Ground state of a quantum tree with two Dirichlet ends

The wires are AB, AC, FI of length 1; AO of length 2; BD, BE, CF, FG, FH, CO of length 3. On each, the Hamiltonian is −d²/dx². At an end marked O, ψ = 0. At the vertices A to I, ψ is continuous and its outgoing slopes add up to zero. Bound the lowest level λ₁.

Bounds are rounded outwards (lower ones down, upper ones up), and the tabulated energies are rounded up. Gaps come from the printed bounds.

The total length is 23, and cutting AB, BD, BE, CF, FG, FH or FI would isolate a part from O, so rearrangement onto an interval with one free end gives λ₁ ≥ π²/2116 ≥ 0.00466.

The torsion function w solves −w″ = 1. Its vertex values, named after the vertices, obey Σ(own − neighbour's)/ℓ = Σℓ/2, summed over a vertex's wires, of lengths ℓ:

5A − 2B − 2C = 4
−6A + 10B − 2D − 2E = 21
−6A + 10C − 2F = 21
−2B + 2D = 9
−2B + 2E = 9
−C + 6F − G − H − 3I = 15
−2F + 2G = 9
−2F + 2H = 9
−2F + 2I = 1

So (A, B, C, D, E, F, G, H, I) = (140, 179, 159, 206, 206, 312, 339, 339, 315)/6.

wire | ℓ | w, with x from the first end | maximum | ∫w | ∫w²
AB | 1 | 70/3 + 7x − x²/2 | 179/6 at B | 80/3 | 714.6
AC | 1 | 70/3 + 11x/3 − x²/2 | 53/2 at C | 25 | 625.8
BD | 3 | 179/6 + 3x − x²/2 | 103/3 at D | 197/2 | 3239.5
BE | 3 | 179/6 + 3x − x²/2 | 103/3 at E | 197/2 | 3239.5
CF | 3 | 53/2 + 10x − x²/2 | 52 at F | 120 | 4962.9
FG | 3 | 52 + 3x − x²/2 | 113/2 at G | 165 | 9080.4
FH | 3 | 52 + 3x − x²/2 | 113/2 at H | 165 | 9080.4
FI | 1 | 52 + x − x²/2 | 105/2 at I | 157/3 | 2738.8
AO | 2 | 70/3 − 32x/3 − x²/2 | 70/3 at A | 24 | 378.8
CO | 3 | 53/2 − 22x/3 − x²/2 | 53/2 at C | 42 | 763.9

For a positive function, the least value of −w″/w is a lower bound (Barta), so λ₁ ≥ 1/max w ≥ 0.01769. As a trial state, w gives λ₁ ≤ ∫w/∫w² ≈ 817.0/34825, at most 0.02347.

A bound on λ₂ comes from the trace of the Green function. Between vertices it is the inverse R of the conductance matrix, and 6R has the lower triangle

A: 8
B: 8 14
C: 6 6 9
D: 8 14 6 32
E: 8 14 6 14 32
F: 6 6 9 6 6 27
G: 6 6 9 6 6 27 45
H: 6 6 9 6 6 27 27 45
I: 6 6 9 6 6 27 27 27 33

Setting ψ = 0 at all vertices lowers no level, and reduces Σ1/λₙ by T = Σℓ(Rᵤᵤ + Rᵤᵥ + Rᵥᵥ)/3 = (30 + 23 + 180 + 180 + 135 + 297 + 297 + 87 + 16 + 27)/18 = 212/3. It leaves the lowest levels π²/9 and π²/9. So 1/λ₁ ≤ T + 9/π², or λ₁ ≥ 0.01397, and 1/λ₂ ≤ T + 18/π² − 1/0.02347, or λ₂ ≥ 0.0334.

The energy of w is 817.0/34825 ≈ 0.02346, and its variance is 23/34825 − 0.02346² ≈ 0.0001101. Temple's bound is 0.02346 − 0.0001101/(0.0334 − 0.02346), so λ₁ ≥ 0.01238, no better than Barta's 0.01769. Each further step solves −v″ = w and replaces w by v. The table gives its energy and variance, and Temple's bound both with λ₂ ≥ 0.0334 and with λ₂ ≥ 0.0607, which an exact count of levels proves.

step | upper | variance | lower, with 0.0334 | with 0.0607 | smaller gap/upper | time so far
1 | 0.023461 | 0.0001101 | 0.01238 | 0.02050 | 13% | <1 ms
2 | 0.0225515 | 5.01×10⁻⁶ | 0.02208 | 0.02242 | 0.58% | 2 ms
3 | 0.0224413 | 6.7×10⁻⁷ | 0.022380 | 0.022423 | 0.082% | 3 ms
4 | 0.0224263 | 9.1×10⁻⁸ | 0.0224180 | 0.0224239 | 0.011% | 5 ms